Density-matrix conditions for 2-azabutadiene in the Pariser–Parr–Pople model

The molecule is C₃H₅N, with the SMILES C=CN=C. Its four heavy atoms, numbered in that order, have one π orbital each, and the three bonds are 1–2–3–4. The Hamiltonian is H = −t Σ hᵢⱼ + Σ εᵢnᵢ + U Σ nᵢ↑nᵢ↓ + Σ Vᵢⱼ(nᵢ − 1)(nⱼ − 1), where hᵢⱼ = Σσ (c†ᵢσ cⱼσ + h.c.) hops along a bond. Here t = 2.4 eV and U = 8 eV. The site energy εᵢ is −2 eV on nitrogen 3, and 0 elsewhere. The geometry is idealized as flat, with bonds of 1.4 Å and 120° angles; 1–2–3–4 is trans. The last sum has each pair of atoms once. At r Å apart, Vᵢⱼ is the screened form U/(2√(1 + 0.6117r²)) rounded to 0.01 eV, which at the shortest distances gives 2.70 eV at 1.40 Å, 1.87 eV at 2.42 Å and 1.31 eV at 3.70 Å.

We bound E₀, the lowest energy of this finite lattice model with four π electrons and any spin, by minimizing ⟨H⟩ under conditions that every two-electron density matrix obeys. The dual solutions are verified in interval arithmetic.

Bounds are rounded outwards (lower ones down, upper ones up). Gaps, gains and their percentages come from the printed numbers, and those marked ≤ are rounded up.

The Hückel levels are −4.800, −1.730, 1.200 and 3.330 eV, so four free electrons close a shell below a gap of 2.930 eV. The best determinant found, which breaks spin symmetry with |n↑ − n↓| up to 0.60, gives E₀ ≤ −7.6850 eV and a numerical eigenvector of spin 0 over 36 determinants gives E₀ ≤ −8.6883 eV, a correlation energy of 1.0033 eV.

Averaged over spin rotations, the one- and two-electron density matrices have 86 distinct entries, which fix ⟨H⟩ and are tied by ⟨Σnᵢ⟩ = 4 and ⟨c†c(Σnᵢ − 4)⟩ = 0. Condition D asks for ⟨A†A⟩ ≥ 0 for every combination A of products cc, which gives blocks of 10 singlet and 6 triplet pairs. Alone, it lets all 6 electron pairs take the ground state of two electrons with the one-body terms divided by 3, after the products of charges are expanded. That energy is at least −4.7359 eV for a singlet and −4.5567 eV for a triplet, so E₀ ≥ 13.15 + 6×(−4.7359) = −15.2654 eV. This puts 3.14 electrons in one orbital.

Q does the same for c†c†, and G for c†c less a constant, with 16 charge and 16 spin operators. T1 and T2 ask for ⟨A†A + AA†⟩ ≥ 0 with A made of ccc or of c†cc, in which three-electron terms cancel; T2 has 64 spin-½ and 24 spin-3/2 operators.

conditions | largest block | seconds | E₀ ≥ | gap/correlation energy
DQ | 10 | 0.04 | −9.145 | 46%
DG | 16 | 0.05 | −8.7600 | 7.1%
DQG | 16 | 0.06 | −8.7270 | 3.9%
DQG + T1 | 20 | 0.09 | −8.6890 | 0.070%
DQG + T2 terms within a bond | 22 | 0.08 | −8.7270 | 3.9%
DQG + T2 terms on any two atoms | 40 | 0.1 | −8.6930 | 0.47%
DQG + T1 + T2 | 64 | 0.3 | −8.6884 | ≤0.01%

The optima found violate the missing conditions by these lowest eigenvalues, for A with a unit vector of coefficients over distinct products of spin orbitals.

optimum | Q (singlet, triplet) | G (charge, spin) | T1 (spin ½, 3/2) | T2 (spin ½, 3/2)
D | −0.98, −0.98 | −1.5, −3.1 | −0.99, −0.99 | −3.1, −3.1
DQ | imposed | −0.077, −0.13 | −0.076, −0.038 | −0.18, −0.11
DG | −0.027, −0.0020 | imposed | −0.020, −0.0060 | −0.036, −0.018
DQG | imposed | imposed | −0.0065, −0.0025 | −0.010, −0.0079
DQG + T1 | imposed | imposed | imposed | −0.00035, ≈ 0

A most violated T2 operator at the DQG optimum has 15%, 74% and 11% of its weight on one, two and three atoms. Of the 0.0386 eV that T1 and T2 gain together, T1 alone brings 98% and T2 within bonds 0%. Taking one block out of DQG lowers its unrounded bound (in eV) by 0.135 for G's spin block, 0.057 for G's charge block, 0.031 for D's singlets and 0.029 for Q's singlets, and by under 0.001 for D's triplets or Q's triplets. Some of the uncertified optimal moments compare with the trial state's as follows.

moment | DQ | DQG | all five | trial state
⟨n₁⟩ | 0.995 | 0.990 | 0.991 | 0.991
⟨n₂⟩ | 0.984 | 0.977 | 0.980 | 0.980
⟨n₃⟩ | 1.119 | 1.135 | 1.137 | 1.137
⟨n₄⟩ | 0.902 | 0.897 | 0.892 | 0.892
⟨n₁↑n₁↓⟩ | 0.118 | 0.120 | 0.123 | 0.123
⟨n₂↑n₂↓⟩ | 0.113 | 0.139 | 0.145 | 0.145
⟨n₃↑n₃↓⟩ | 0.188 | 0.228 | 0.235 | 0.235
⟨n₄↑n₄↓⟩ | 0.077 | 0.082 | 0.083 | 0.083
⟨h₁₂⟩ | 1.681 | 1.579 | 1.602 | 1.602
⟨h₂₃⟩ | 0.723 | 0.813 | 0.784 | 0.784
⟨h₃₄⟩ | 1.667 | 1.578 | 1.602 | 1.602
⟨S₁·S₂⟩ | −0.596 | −0.461 | −0.467 | −0.467
⟨S₂·S₃⟩ | −0.158 | −0.136 | −0.114 | −0.113
⟨S₃·S₄⟩ | −0.587 | −0.447 | −0.451 | −0.451
natural occupation 1 | 1.917 | 1.925 | 1.930 | 1.930
natural occupation 2 | 1.917 | 1.815 | 1.824 | 1.824
natural occupation 3 | 0.083 | 0.185 | 0.171 | 0.171
natural occupation 4 | 0.083 | 0.075 | 0.075 | 0.075

As the electron number N varies, the first three rungs give these lower bounds.

N | best determinant | trial spin | E₀ ≤ | DQ | DG | DQG | last gap/correlation energy
2 | −5.96659 | 0 | −6.44301 | −6.44302 | −6.44302 | −6.44302 | ≤0.01%
3 | −8.729 | 1/2 | −9.144 | −9.466 | −9.305 | −9.230 | 21%
4 | −7.6850 | 0 | −8.6883 | −9.145 | −8.7600 | −8.7270 | 3.9%
5 | −1.495 | 1/2 | −1.959 | −2.261 | −2.539 | −2.047 | 19%
6 | 8.80598 | 0 | 8.36267 | 8.36266 | 7.779 | 8.36266 | ≤0.01%